Stretching zero-point energy of cyclopropyl alcohol

Consider the 6 bonds to hydrogen of cyclopropyl alcohol (SMILES OC1CC1), with the dihedral H–C–O–H near 70°, leaving out all other motion: 1 is C–H (1.101 Å, a = 1.98 Å⁻¹); 2 is C–H (1.094 Å, a = 1.93 Å⁻¹); 3 is C–H (1.094 Å, a = 1.94 Å⁻¹); 4 is C–H (1.093 Å, a = 1.92 Å⁻¹); 5 is C–H (1.094 Å, a = 1.93 Å⁻¹); 6 is O–H (0.967 Å, a = 2.37 Å⁻¹). With Δrᵢ a bond's extension and aᵢ its Morse parameter, let xᵢ = aᵢΔrᵢ ∈ ℝ, pᵢ = −i∂/∂xᵢ and yᵢ = 1 − exp(−xᵢ). Wilson's kinetic matrix and B3LYP/def2-SVP force constants, rounded and without couplings under 0.4%, give symmetric matrices g and f. In cm⁻¹, H = p·gp + y·fy, with

p·gp = 71.1p₁² + 67.5(p₂² + p₅²) + 68.2p₃² + 66.8p₄² + 99.9p₆² − 4.4(p₂p₃ + p₄p₅),
y·fy = 33600y₁² + 37400y₂² + 36900y₃² + 38000y₄² + 37500y₅² + 36400y₆².

Bound its lowest eigenvalue E. All claims are about this model, not about experiment.

Bounds, including any figure marked "at least", are rounded outwards (lower ones down, upper ones up); within lower bounds, ε and d·η/2 are rounded up, and the bonds' energies down. The percentages below come from the printed numbers.

Uncoupled, each bond would be a Morse oscillator with energy √(gᵢᵢfᵢᵢ) − gᵢᵢ/4, in all 1527.8511 + 1571.9925 + 1569.3232 + 1576.5357 + 1574.1153 + 1881.9492 = 9701.7670. Since |2gᵢⱼpᵢpⱼ| ≤ ε(gᵢᵢpᵢ² + gⱼⱼpⱼ²) for ε = |gᵢⱼ|/√(gᵢᵢgⱼⱼ), and likewise for f, paying for the cross terms leaves the shares (1, 0.967, 0.967, 0.967, 0.967, 1) of the gᵢᵢ and (1, 1, 1, 1, 1, 1) of the fᵢᵢ. So E ≥ 1527.85 + 1546.11 + 1543.49 + 1550.57 + 1548.2 + 1881.94 = 9598.16, and with one quantum in bond 1 the next level is at least 12547.21.

Completing a square with any vector field F(x) gives p·gp ≥ div F − F·g⁻¹F. Take F = N(y − η) for a matrix N with diagonal d, so that div F = Σdᵢ(1 − yᵢ), and put η = f⁻¹d/2. What remains is a quadratic form, and

E ≥ tr N − d·η/2 whenever f − Nᵀg⁻¹N ⪰ 0.

For N = diag(1545.6, 1562.9, 1560.4, 1566.9, 1564.7, 1906.9) that matrix has the pivots 1.13, 1170, 1.80, 1210, 1.40, 0.925, and E ≥ 9707.4 − 108.05. The choice N = √(gf) makes the matrix vanish. Its trace is half the sum of the harmonic frequencies 3091.3, 3123.3, 3131.6, 3226.4, 3236.0, 3813.8, which before their rounding is at least 9811.1721. It has d = (1545.63, 1588.66, 1586.16, 1593.02, 1590.78, 1906.92) and η = (0.0230, 0.0212, 0.0215, 0.0210, 0.0212, 0.0262), whose unrounded values give d·η/2 ≤ 110.2321.

From above, take the product of exp(−bᵢ(1 − mᵢ)xᵢ + bᵢyᵢ), with b = (21.74, 23.54, 23.26, 23.85, 23.57, 19.09) and means ⟨y⟩ = m = (0.023, 0.0212, 0.0215, 0.021, 0.0212, 0.0262). Its energy is 4795.874 (kinetic) + 4795.655 (variances) + 110.239 (m·fm). Ritz's method multiplies it by polynomials in y. Each distance below is to the best opposite bound, 9700.946120 or 9700.946122, relative to the anharmonic correction 110.2321.

method | bound | distance | time
N diagonal | ≥ 9599.35 | 92% | 20 ms
N on bonds that meet (10 entries) | ≥ 9700.9400 | 0.0056% | 20 ms
N full (36 entries) | ≥ 9700.9400 | 0.0056% | 6 ms
degree 0 (1 function) | ≤ 9701.77 | 0.75% | 30 ms
degree 2 (28 functions) | ≤ 9700.958 | 0.011% | 30 ms
degree 4 (210 functions) | ≤ 9700.946132 | 1.1×10⁻⁵% | 50 ms
degree 6 (924 functions) | ≤ 9700.946122 | 1.8×10⁻⁶% | 50 ms

Temple's inequality, with the variance 0.0007568 at degree 6 and the next level's bound 12547.21, gives E ≥ 9700.946120. That beats the full N. So 9700.946120 ≤ E ≤ 9700.946122 for cyclopropyl alcohol, and the uncoupled value is too high by at least 0.82.

Forcing some entries of N to zero, and maximizing its trace again, shows what the 5 kinds of pair with the largest |NᵢⱼNⱼᵢ| are worth; the loss is the fall in the lower bound. Couplings are relative to the geometric mean of the diagonal, and the correlation of the y's is the Ritz state's.

pairs | bonds | in g | in f | correlation | loss
(4,5) | C–H, C–H | −0.033 | 0 | −0.016 | 51
(2,3) | C–H, C–H | −0.032 | 0 | −0.016 | 50
(1,2) | C–H, C–H | 0 | 0 | 0.000 | <0.3
(1,3) | C–H, C–H | 0 | 0 | 0.000 | <0.3
(1,4) | C–H, C–H | 0 | 0 | 0.000 | <0.3

For other masses, recalculate the full N, and the Ritz value at degree 6 with b and m adapted to the new g. A deuteron on bond 1 makes g₁₁ = 38.34 and 9298.5035 ≤ E ≤ 9298.5096. A deuteron on bond 2 makes g₂₂ = 36.37 and 9285.9117 ≤ E ≤ 9285.9188. A deuteron on bond 3 makes g₃₃ = 36.75 and 9286.7001 ≤ E ≤ 9286.7072. A deuteron on bond 4 makes g₄₄ = 35.99 and 9284.6183 ≤ E ≤ 9284.6254. A deuteron on bond 5 makes g₅₅ = 36.37 and 9285.3416 ≤ E ≤ 9285.3487. A deuteron on bond 6 makes g₆₆ = 52.96 and 9194.1831 ≤ E ≤ 9194.1892. In this model deuterium therefore prefers bond 6 (O–H), by at least 90 cm⁻¹.

Gaps and ratios use the printed bounds unless stated. Intermediate decimals and uncertified values are each rounded from full precision. The final lower bound is from Temple's inequality.